Weighted clusters for the spin-1/2 XY model in a field on the diamond lattice, Δ = 0, h = 0.4

Spins 1/2 sit on the infinite diamond lattice. Its 3D cell has two sites (A1, A2), and A2(1,0,0) is A2 shifted by (1,0,0) cells. Each cell's four bonds are equivalent, with J = 1: A1–A2, A1–A2(1,0,0), A1–A2(0,1,0), A1–A2(0,0,−1).
H = Σ J (SˣᵢSˣⱼ + SʸᵢSʸⱼ + Δ SᶻᵢSᶻⱼ) − h Σ Sᶻᵢ counts each bond once, with Δ = 0, h = 0.4 and ħ = 1. Bound the ground-state energy per site, e.

Bounds are rounded outwards (lower ones down, upper ones up), and a tiny safety margin can shift even round values. Unless stated otherwise, gaps and percentages come from the printed numbers.

Let t be the mean of ⟨SˣSˣ + SʸSʸ⟩ over the bonds, z that of ⟨SᶻSᶻ⟩ over the bonds and m that of ⟨Sᶻ⟩ over the sites. Then e = 2t − 0.4 m. Let each bond take the field 0.1 |J| from each end. One bond splits by its total Sᶻ, with levels −0.5, 0.5, −0.1, 0.1. Term by term, e ≥ −2 × 0.5 = −1.0000.

Any state bounds e from above. These repeat a unit along the given cell vectors, perhaps with commuting or disjoint gates on top, so that interval arithmetic can evaluate them on the infinite lattice.
optimized unit | repeated by | e ≤
two unentangled spins | (1,0,0) (0,1,0) (0,0,1) | −0.52 + 10⁻⁶
two spins with 4 commuting gates exp(−iθSᶻSᶻ), one a bond, in local axes | (1,0,0) (0,1,0) (0,0,1) | −0.5564
one 16-site cluster | (2,−1,0) (1,0,2) (0,2,0) | −0.5446
one 14-site cluster joined by three 4-site and one 2-site gate | (2,−1,0) (1,0,2) (0,2,1) | −0.5574

For Anderson's cluster bound, spread one cell's total couplings, 4 for t, 0 for z and −0.8 for m, over the matching terms in a cluster, to make an operator W. Averaged over its symmetry copies, ⟨W⟩ = 2e in the ground state, so e ≥ λ/2 for its lowest eigenvalue λ. The weights can be tuned, and other terms added with weights that cancel over equivalent places, since neither changes that average. These are six of 24 clusters tried with tuned weights, each the best trade-off of bound and simplicity in its size range, except IV, picked as a weaker contrast:
I, A1 with its four neighbours: A1, A2, A2(1,0,0), A2(0,1,0), A2(0,0,−1)
II, a bond with its six neighbours: A1, A2, A1(−1,0,0), A1(0,−1,0), A1(0,0,1), A2(1,0,0), A2(0,1,0), A2(0,0,−1)
III, A1 with three of its four neighbours and six further sites: A1, A2(1,0,0), A2(0,1,0), A2(0,0,−1), A1(1,−1,0), A1(−1,1,0), A1(1,0,1), A1(−1,0,−1), A1(0,1,1), A1(0,−1,−1)
IV, A1 with three of its four neighbours and six further sites: A1, A2(1,0,0), A2(0,1,0), A2(0,0,−1), A1(1,0,0), A1(0,1,0), A1(0,0,−1), A2(1,1,0), A2(1,0,−1), A2(0,1,−1)
V, A1 with its four neighbours and six further sites: A1, A2, A2(1,0,0), A2(0,1,0), A2(0,0,−1), A1(−1,0,0), A1(0,−1,0), A1(0,0,1), A1(1,0,0), A1(0,1,0), A1(0,0,−1)
VI, A1 with its four neighbours and nine further sites: A1, A2, A2(1,0,0), A2(0,1,0), A2(0,0,−1), A1(1,0,0), A1(0,1,0), A1(0,0,−1), A1(1,−1,0), A1(−1,1,0), A1(1,0,1), A1(−1,0,−1), A1(0,1,1), A1(0,−1,−1)

The table has certified lower bounds on e, with the number of free weights in brackets. The gap is from a row's best bound to the best trial state's energy, relative to that energy's magnitude, 0.5574.
cluster | sites | bonds | equal weights | tuned weights | added pair terms | added three-site terms | gap | seconds
I | 5 | 4 | −0.6524 | −0.6401 (1) | none free | none free | 15% | 0.1
II | 8 | 7 | −0.6344 | −0.6017 (3) | −0.5980 (5) | −0.5977 (12) | 7.2% | 1
III | 10 | 9 | −0.6499 | −0.6119 (4) | −0.6068 (10) | −0.6066 (41) | 8.8% | 3
IV | 10 | 12 | −0.6255 | −0.6216 (1) | −0.6069 (3) | −0.6066 (12) | 8.8% | 1
V | 11 | 10 | −0.6515 | −0.5967 (10) | −0.5864 (24) | −0.5862 (98) | 5.2% | 43
VI | 14 | 13 | −0.6236 | −0.5856 (10) | −0.5769 (32) | not run | 3.5% | 29
On VI, tuned weights close 57% of the gap from −0.6236 and added pair terms 13%. The 8 sites of II beat the 10 of IV by 0.0089.

Number the sites of VI from 1 to 14. Each row's terms share its weight evenly.
for | terms | equal weight | mean in a ground state of that W | tuned weight
t | 1–2 | 4/13 | −0.328 | 0.04
t | 1–3, 1–4, 1–5 | 12/13 | −0.229 | 2.93
t | 3–6, 4–7, 5–8 | 12/13 | −0.296 | 0.35
t | 3–9, 3–11, 4–10, 4–13, 5–12, 5–14 | 24/13 | −0.296 | 0.68
z | 1–2 | 0 | −0.086 | 0.46
z | 1–3, 1–4, 1–5 | 0 | −0.031 | −1.47
z | 3–6, 4–7, 5–8 | 0 | −0.068 | 0.33
z | 3–9, 3–11, 4–10, 4–13, 5–12, 5–14 | 0 | −0.068 | 0.68
m | 1 | −2/35 | 0.029 | −0.2
m | 2 | −2/35 | 0.138 | −0.05
m | 3, 4, 5 | −6/35 | 0.005 | −0.35
m | 6, 7, 8 | −6/35 | 0.202 | −0.07
m | 9, 10, 11, 12, 13, 14 | −12/35 | 0.202 | −0.13
Equal weights let t be −0.328 on 1–2 but −0.229 on the equivalent 1–3. Tuning gives these two terms the weights 0.040 and 0.98, and both means become −0.277 in a mixture of the tuned W's lowest states. For total Sᶻ = −1, 0, 1, 2, 3, W's lowest levels are −1.1513, −1.1646, −1.1711, −1.1709, −1.1608, and no other sector goes below the least of them. With these rounded weights, interval Cholesky factorization proves W ≥ −1.1712, so e ≥ −0.5856.

That optimum still tells apart operators that the lattice makes equivalent. Added terms equalize the sets (a), (b) and (c) in turn, each the best of up to four tried, using 16 of the 22 further free weights.
set | added terms | mean just before its turn | weight
(a) | SˣSˣ + SʸSʸ on 1–6, 1–7, 1–8 | 0.234 | 0.293
(a) | SˣSˣ + SʸSʸ on 1–9, 1–10, 1–11, 1–12, 1–13, 1–14 | 0.234 | −1.267
(a) | SˣSˣ + SʸSʸ on 2–3, 2–4, 2–5 | 0.242 | 0.193
(a) | SˣSˣ + SʸSʸ on 3–4, 3–5, 4–5 | 0.242 | −0.122
(a) | SˣSˣ + SʸSʸ on 6–7, 6–8, 7–8 | 0.258 | 0.06
(a) | SˣSˣ + SʸSʸ on 6–9, 6–11, 7–10, 7–13, 8–12, 8–14 | 0.258 | 0.481
(a) | SˣSˣ + SʸSʸ on 9–11, 10–13, 12–14 | 0.258 | 0.375
(a) | SˣSˣ + SʸSʸ on 9–14, 10–12, 11–13 | 0.258 | −0.013
(b) | SˣSˣ + SʸSʸ on 2–9, 2–10, 2–11, 2–12, 2–13, 2–14 | −0.255 | −0.291
(b) | SˣSˣ + SʸSʸ on 3–7, 3–8, 4–6, 4–8, 5–6, 5–7 | −0.239 | 0.331
(b) | SˣSˣ + SʸSʸ on 3–13, 3–14, 4–11, 4–12, 5–9, 5–10 | −0.240 | −0.04
(c) | Sᶻ₁Sᶻ₆, Sᶻ₁Sᶻ₇, Sᶻ₁Sᶻ₈ | 0.002 | 0.361
(c) | Sᶻ₁Sᶻ₉, Sᶻ₁Sᶻ₁₁, Sᶻ₁Sᶻ₁₃, Sᶻ₁Sᶻ₁₀, Sᶻ₁Sᶻ₁₂, Sᶻ₁Sᶻ₁₄ | −0.002 | −0.9
(c) | Sᶻ₂Sᶻ₃, Sᶻ₂Sᶻ₄, Sᶻ₂Sᶻ₅ | −0.0001 | 0.05
(c) | Sᶻ₃Sᶻ₄, Sᶻ₃Sᶻ₅, Sᶻ₄Sᶻ₅ | −0.003 | 0.025
(c) | Sᶻ₆Sᶻ₇, Sᶻ₆Sᶻ₈, Sᶻ₇Sᶻ₈ | 0.0004 | 0.047
(c) | Sᶻ₆Sᶻ₁₁, Sᶻ₇Sᶻ₁₃, Sᶻ₆Sᶻ₉, Sᶻ₇Sᶻ₁₀, Sᶻ₈Sᶻ₁₂, Sᶻ₈Sᶻ₁₄ | 0.005 | 0.212
(c) | Sᶻ₉Sᶻ₁₁, Sᶻ₁₀Sᶻ₁₃, Sᶻ₁₂Sᶻ₁₄ | 0.007 | 0.225
(c) | Sᶻ₁₀Sᶻ₁₂, Sᶻ₁₁Sᶻ₁₃, Sᶻ₉Sᶻ₁₄ | −0.001 | −0.02
The 13 earlier weights are now 0.581, 1.68, 0.731, 1.008, −0.143, 0.242, −0.143, 0.044, −0.268, −0.005, −0.396, −0.069, −0.062. With this rounding, W ≥ −1.1584, so e ≥ −0.5792, a gain of 0.0064. With unrounded weights, the three steps bring 54%, 16% and 30% of the gain. The table's −0.5769 comes from a separate certificate, with all 32 free weights tuned to seven decimals.

The best lower bound is the table's entry for VI with added pair terms, whose certificate isn't printed. So −0.5769 ≤ e ≤ −0.5574, which is 0.0374 to 0.0569 below the unentangled state's −0.52. Diagonalizing 16 sites with periods (2,−1,0) (1,0,2) (0,2,0) gives an uncertified −0.5775, which the lower bound rules out for the infinite lattice.
uncertified mean | optimum of cluster VI | best trial state | difference × coefficient in e
t | −0.2713 | −0.2616 | 0.0194
z | −0.0351 | −0.0283 | 0.0000
m | 0.0854 | 0.0856 | −0.0001
The last column adds up to 0.0193, which differs from cluster VI's gap of 0.0195 owing to rounding.

Retuning cluster V, without added terms, at other values of h gives these bounds, beside its uncertified means:
h | e ≥ | t | z | m
0 | −0.5806 | −0.29 | −0.06 | 0.00
0.2 | −0.5855 | −0.29 | −0.05 | 0.05
0.6 | −0.6174 | −0.27 | −0.03 | 0.13
0.8 | −0.6453 | −0.26 | −0.02 | 0.16
1.2 | −0.7272 | −0.22 | 0.02 | 0.24
Used as a trial state at another h, the original ground state has energy e + (−m)(h − 0.4), which can't be below that row's bound. Since e ≤ −0.5574, h = 1.2 gives m ≤ (−0.7272 + 0.5574)/(−0.8) ≤ 0.213 and h = 0 gives m ≥ (−0.5806 + 0.5574)/0.4 ≥ −0.058.